The Neumann gap of a polyomino of 14 squares

· · A B · ·
· · C D E ·
F G H I J K
L M · · · ·
N · · · · ·

With ∂ψ/∂n = 0 on the boundary of these 14 unit squares, the continuum −∇² has λ₁ = 0. Bound λ₂. Does the Payne–Weinberger bound for convex regions survive?

Bounds are rounded outwards (lower ones down, upper ones up). Widths and ratios come from the printed bounds.

Let m be the mean of ψ on a square. Over adjacent pairs, Σ(m − m′)² ≤ ∫|∇ψ|², and the variance within the squares is at most ∫|∇ψ|²/π². Adding the variances between and within them gives 1/λ₂ ≤ 1/a + 1/π², where a is the gap of the squares' graph Laplacian.

Dropping BD, DI, EJ and LM leaves a tree. Join every pair of squares by its path. By Cauchy–Schwarz, 14/a is at most the largest total length of the paths through one link.

link | smaller side | sizes | each side's summed distances to it | total length
GH | FGLMN | 5, 9 | 7, 17 | 5×9 + 9×7 + 5×17 = 193
CH | ABCDE | 5, 9 | 6, 18 | 5×9 + 9×6 + 5×18 = 189
FG | FLN | 3, 11 | 3, 27 | 3×11 + 11×3 + 3×27 = 147
HI | IJK | 3, 11 | 3, 23 | 3×11 + 11×3 + 3×23 = 135
FL | LN | 2, 12 | 1, 38 | 2×12 + 12×1 + 2×38 = 112
IJ | JK | 2, 12 | 1, 34 | 2×12 + 12×1 + 2×34 = 104
AC | AB | 2, 12 | 1, 30 | 2×12 + 12×1 + 2×30 = 96
CD | DE | 2, 12 | 1, 30 | 2×12 + 12×1 + 2×30 = 96
LN | N | 1, 13 | 0, 50 | 13 + 50 = 63
JK | K | 1, 13 | 0, 46 | 13 + 46 = 59
AB | B | 1, 13 | 0, 42 | 13 + 42 = 55
DE | E | 1, 13 | 0, 42 | 13 + 42 = 55
GM | M | 1, 13 | 0, 32 | 13 + 32 = 45

So a ≥ 14/193 and λ₂ ≥ 0.0720. The full Laplacian has the diagonal (2, 2, 3, 4, 2, 2, 3, 3, 3, 3, 1, 3, 2, 1). With 0.146 taken off it, the pivots are 1.85, 1.31, 2.09, 2.14, 1.39, 1.85, 2.31, 1.66, 1.02, −0.200, 5.85, 2.20, 0.777, 0.0037. Only J's is negative, so a > 0.146 and λ₂ ≥ 0.143. From above, try a bilinear ψ with these corner values:

  ·   · −10 −11 −11   ·   ·
  ·   ·  −8  −9 −12 −14   ·
 19  15   2  −6 −12 −15 −17
 20  17  10  −5 −12 −16 −17
 22  20  17   ·   ·   ·   ·
 24  24   ·   ·   ·   ·   ·

Summed from A to N, ∫|∇ψ|² = (30 + 24 + 424 + 144 + 40 + 88 + 786 + 964 + 256 + 76 + 16 + 76 + 316 + 64)/6 = 1652/3, ∫ψ² = (3264 + 4170 + 1192 + 3492 + 6340 + 11386 + 4740 + 472 + 2884 + 6844 + 9514 + 14080 + 9370 + 18256)/36 = 24001/9 and ∫ψ = 0. Without its mean, ψ gives λ₂ ≤ 0.207. On triangles of diameter h, Crouzeix–Raviart elements with Liu's correction, and conforming linear ones, give these lower and upper bounds:

h | edges | lower | upper | width/upper | time
1 | 95 | 0.162 | 0.210 | 23% | 10 ms
1/2 | 358 | 0.174 | 0.194 | 10% | 20 ms
1/4 | 1388 | 0.1799 | 0.1871 | 3.8% | 40 ms
1/8 | 5464 | 0.1820 | 0.1849 | 1.6% | 0.3 s (also bounding λ₃ to λ₆)

The farthest corners are 6 apart across and 3 in height. For a convex region, Payne and Weinberger would give λ₂ ≥ π²/45 = 0.219. Here that is false: it is 1.18 times the upper bound 0.1849, and the bilinear trial state already refutes it.